Order of two Bloch levels at L in a face-centred cubic lattice with space group Fd3̄m

A particle in the infinite continuum has H = −∇² + V, with

V = −0.4 C₁ − 2.5 C₂
C₁ = cos(3x + y + z) + cos(3x + y − z) + cos(3x − y + z) − cos(3x − y − z) + cyclic
C₂ = cos 2x cos 2y cos 2z

Lengths are in units of a/2π and energies of (2πħ/a)²/2m, for a cube of side a. Reciprocal vectors G = (h, j, l) have integer entries that are all even or all odd, and |G|² = h² + j² + l².

At Bloch vector k = (1/2, 1/2, 1/2), sector A is even under (x, y, z) → (z, y, x) and (−x, −z, −y). Sector B is even under (z, y, x), and odd under (−x, −z, −y). Bound their lowest levels, E_A and E_B, and Δ = E_B − E_A. “+ cyclic” adds the two images, under x → y → z → x, of all the terms before it in its sum.

Bounds are rounded outwards (lower ones down, upper ones up), and each term in a sum's upper bound is rounded up. Percentages and bounds on Δ come from the printed numbers.

Term by term V ≥ −(0.4×12 + 2.5×1) = −7.3, and subdividing the cell proves V ≥ v = −4.91.

Sector A has symmetrized waves of kinetic energy 0.75, 2.75, 4.75, …, of which ten are needed.

function | kinetic energy t | mean square
f₁ = cos(x/2 + y/2 + z/2) | 0.75 | 1/2
f₂ = cos(5x/2 + y/2 + z/2) + cyclic | 6.75 | 3/2
f₃ = cos(3x/2 + 3y/2 + 3z/2) | 6.75 | 1/2
f₄ = cos(5x/2 − 3y/2 + z/2) + cos(5x/2 + y/2 − 3z/2) + cyclic | 8.75 | 3
f₅ = cos(5x/2 − 3y/2 − 3z/2) + cyclic | 10.75 | 3/2
f₆ = cos(7x/2 − y/2 − z/2) + cyclic | 12.75 | 3/2
f₇ = cos(7x/2 + 3y/2 − z/2) + cos(7x/2 − y/2 + 3z/2) + cyclic | 14.75 | 3
f₈ = cos(5x/2 + 5y/2 − 3z/2) + cyclic | 14.75 | 3/2
f₉ = cos(7x/2 + 3y/2 + 3z/2) + cyclic | 16.75 | 3/2
f₁₀ = cos(5x/2 + 5y/2 + 5z/2) | 18.75 | 1/2

C₁f₁ = (1/2) f₂ + (1/2) f₄ − (1/2) f₅ − (1/2) f₆ + (1/2) f₇ + (1/2) f₉
C₂f₁ = (1/8) f₃ + (1/8) f₅ + (1/8) f₈ + (1/8) f₁₀
Vf₁ = −0.2 f₂ − 0.3125 f₃ − 0.2 f₄ − 0.1125 f₅ + 0.2 f₆ − 0.2 f₇ − 0.3125 f₈ − 0.2 f₉ − 0.3125 f₁₀

So f₁ has energy θ = 0.75, and squared couplings (after normalization) w₂ = 0.2²×3 = 0.12, w₃ = 0.3125² = 25/256, w₄ = 0.2²×6 = 0.24, w₅ = 0.1125²×3 = 243/6400, w₆ = 0.2²×3 = 0.12, w₇ = 0.2²×6 = 0.24, w₈ = 0.3125²×3 = 75/256, w₉ = 0.2²×3 = 0.12 and w₁₀ = 0.3125² = 25/256. W = V − v is nonnegative with mean 4.91 in f₁, so Cauchy–Schwarz gives W ≥ |Wf₁⟩⟨Wf₁|/⟨f₁, Wf₁⟩ (Aronszajn). This rank-one term lifts the lowest level of −∇² + v from −4.16 to at least E, for any E between that and the next level, −2.16, at which Σ w/(t + v − E) ≤ 4.91²/(E + 4.16) − 4.91. At E = −2.17 the left side is (1393/6400)/4.01 + 0.24/6.01 + (243/6400)/8.01 + 0.12/10.01 + (3411/6400)/12.01 + 0.12/14.01 + (25/256)/16.01 ≤ 0.055 + 0.040 + 0.005 + 0.012 + 0.045 + 0.009 + 0.007 = 0.173 and the right is at least 7.204, so E_A ≥ −2.17. V averages −0.4 in f₄, so f₁ + u f₄ has energy (0.75 − 2.4 u + 50.1 u²)/(1 + 6 u²), and u = 0.026 gives E_A ≤ 0.72.

Sector B starts at t = 0.75, 2.75, 4.75, …, of which ten are needed.

function | t | mean square
g₁ = sin(x/2 + y/2 + z/2) | 0.75 | 1/2
g₂ = sin(5x/2 + y/2 + z/2) + cyclic | 6.75 | 3/2
g₃ = sin(3x/2 + 3y/2 + 3z/2) | 6.75 | 1/2
g₄ = sin(5x/2 − 3y/2 + z/2) + sin(5x/2 + y/2 − 3z/2) + cyclic | 8.75 | 3
g₅ = sin(5x/2 − 3y/2 − 3z/2) + cyclic | 10.75 | 3/2
g₆ = sin(7x/2 − y/2 − z/2) + cyclic | 12.75 | 3/2
g₇ = sin(7x/2 + 3y/2 − z/2) + sin(7x/2 − y/2 + 3z/2) + cyclic | 14.75 | 3
g₈ = sin(5x/2 + 5y/2 − 3z/2) + cyclic | 14.75 | 3/2
g₉ = sin(7x/2 + 3y/2 + 3z/2) + cyclic | 16.75 | 3/2
g₁₀ = sin(5x/2 + 5y/2 + 5z/2) | 18.75 | 1/2

C₁g₁ = −(1/2) g₂ − (1/2) g₄ + (1/2) g₅ − (1/2) g₆ + (1/2) g₇ + (1/2) g₉
C₂g₁ = −(1/8) g₃ + (1/8) g₅ + (1/8) g₈ + (1/8) g₁₀
Vg₁ = 0.2 g₂ + 0.3125 g₃ + 0.2 g₄ − 0.5125 g₅ + 0.2 g₆ − 0.2 g₇ − 0.3125 g₈ − 0.2 g₉ − 0.3125 g₁₀

Here θ = 0.75, and w₂ = 0.2²×3 = 0.12, w₃ = 0.3125² = 25/256, w₄ = 0.2²×6 = 0.24, w₅ = 0.5125²×3 = 5043/6400, w₆ = 0.2²×3 = 0.12, w₇ = 0.2²×6 = 0.24, w₈ = 0.3125²×3 = 75/256, w₉ = 0.2²×3 = 0.12 and w₁₀ = 0.3125² = 25/256. Now W has mean 4.91, and E = −2.17 lies between −4.16 and −2.16. The sum is (1393/6400)/4.01 + 0.24/6.01 + (5043/6400)/8.01 + 0.12/10.01 + (3411/6400)/12.01 + 0.12/14.01 + (25/256)/16.01 ≤ 0.055 + 0.040 + 0.099 + 0.012 + 0.045 + 0.009 + 0.007 = 0.267, against 4.91²/1.99 − 4.91 ≥ 7.204, so E_B ≥ −2.17. V averages −0.4 in g₅, so g₁ + u g₅ has energy (0.75 − 3.075 u + 31.05 u²)/(1 + 3 u²), and u = 0.053 gives E_B ≤ 0.67.

So far −2.89 ≤ Δ ≤ 2.84, which leaves the order open. Now let P project on a sector's n functions of least kinetic energy, listed above or not. Ritz's upper bound ignores the rest. Schur's lower bound keeps the couplings to them, but lowers V to −4.91 among them. Aronszajn's lowers W = V + 4.91 ≥ 0 to WP(PWP)⁻¹PW, and also bounds the second level, which Temple's inequality needs.

sector | n | Ritz (upper) | Schur | Aronszajn | Temple | (upper − best lower)/splitting | time
A | 1 | 0.75 | −2.17 | −2.17 | no bound | 3533% | 4 ms
A | 3 | 0.75 | 0.40 | 0.43 | −0.61 | 387% | 4 ms
A | 7 | 0.667 | 0.567 | 0.571 | 0.094 | 116% | 6 ms
A | 16 | 0.5999 | 0.5982 | 0.5982 | 0.5787 | 2.1% | 7 ms
A | 39 | 0.598509 | 0.598445 | 0.598446 | 0.597008 | 0.076% | 11 ms
A | 86 | 0.59845151 | 0.59845142 | 0.59845142 | 0.59844801 | 0.00011% | 22 ms
B | 1 | 0.75 | −2.17 | −2.17 | no bound | 3533% | 5 ms
B | 3 | 0.75 | 0.28 | 0.33 | −1.96 | 508% | 6 ms
B | 7 | 0.60 | 0.48 | 0.48 | −0.03 | 145% | 5 ms
B | 16 | 0.5178 | 0.5154 | 0.5155 | 0.4851 | 2.8% | 6 ms
B | 39 | 0.51590 | 0.51578 | 0.51578 | 0.51336 | 0.15% | 10 ms
B | 86 | 0.51579388 | 0.51579374 | 0.51579374 | 0.51578785 | 0.00017% | 22 ms

Hence −0.08265777 ≤ Δ ≤ −0.08265754, and B is lower. Among all the levels at this k (uncertified), E_A is band 2 and E_B is band 1.

First-order perturbation theory gives Δ = 0, missing the splitting. Second order gives 0.75 − (1393/6400)/6 − 0.24/8 − (243/6400)/10 − 0.12/12 − (3411/6400)/14 − 0.12/16 − (25/256)/18 ≈ 0.619 for A, which is provably too high, by about 25% of |Δ|. For B it gives 0.75 − (1393/6400)/6 − 0.24/8 − (5043/6400)/10 − 0.12/12 − (3411/6400)/14 − 0.12/16 − (25/256)/18 ≈ 0.544, which is provably too high, by about 34% of |Δ|.

Against E_A ≈ 0.5985, at n = 7 the Ritz value, 0.6670, is 0.0685 too high and the Schur bound, 0.5673, is 0.0312 too low. The omitted part of the state has mean kinetic energy 15 and mean potential −0.7 (uncertified), where the bound assumes −4.91. Giving every omitted function the least of their kinetic energies, 12.75, makes the Schur bound 0.5323, which multiplies its error by 2.1. Using the floor −7.3 instead makes the Schur bound 0.5333, which multiplies its error by 2.1.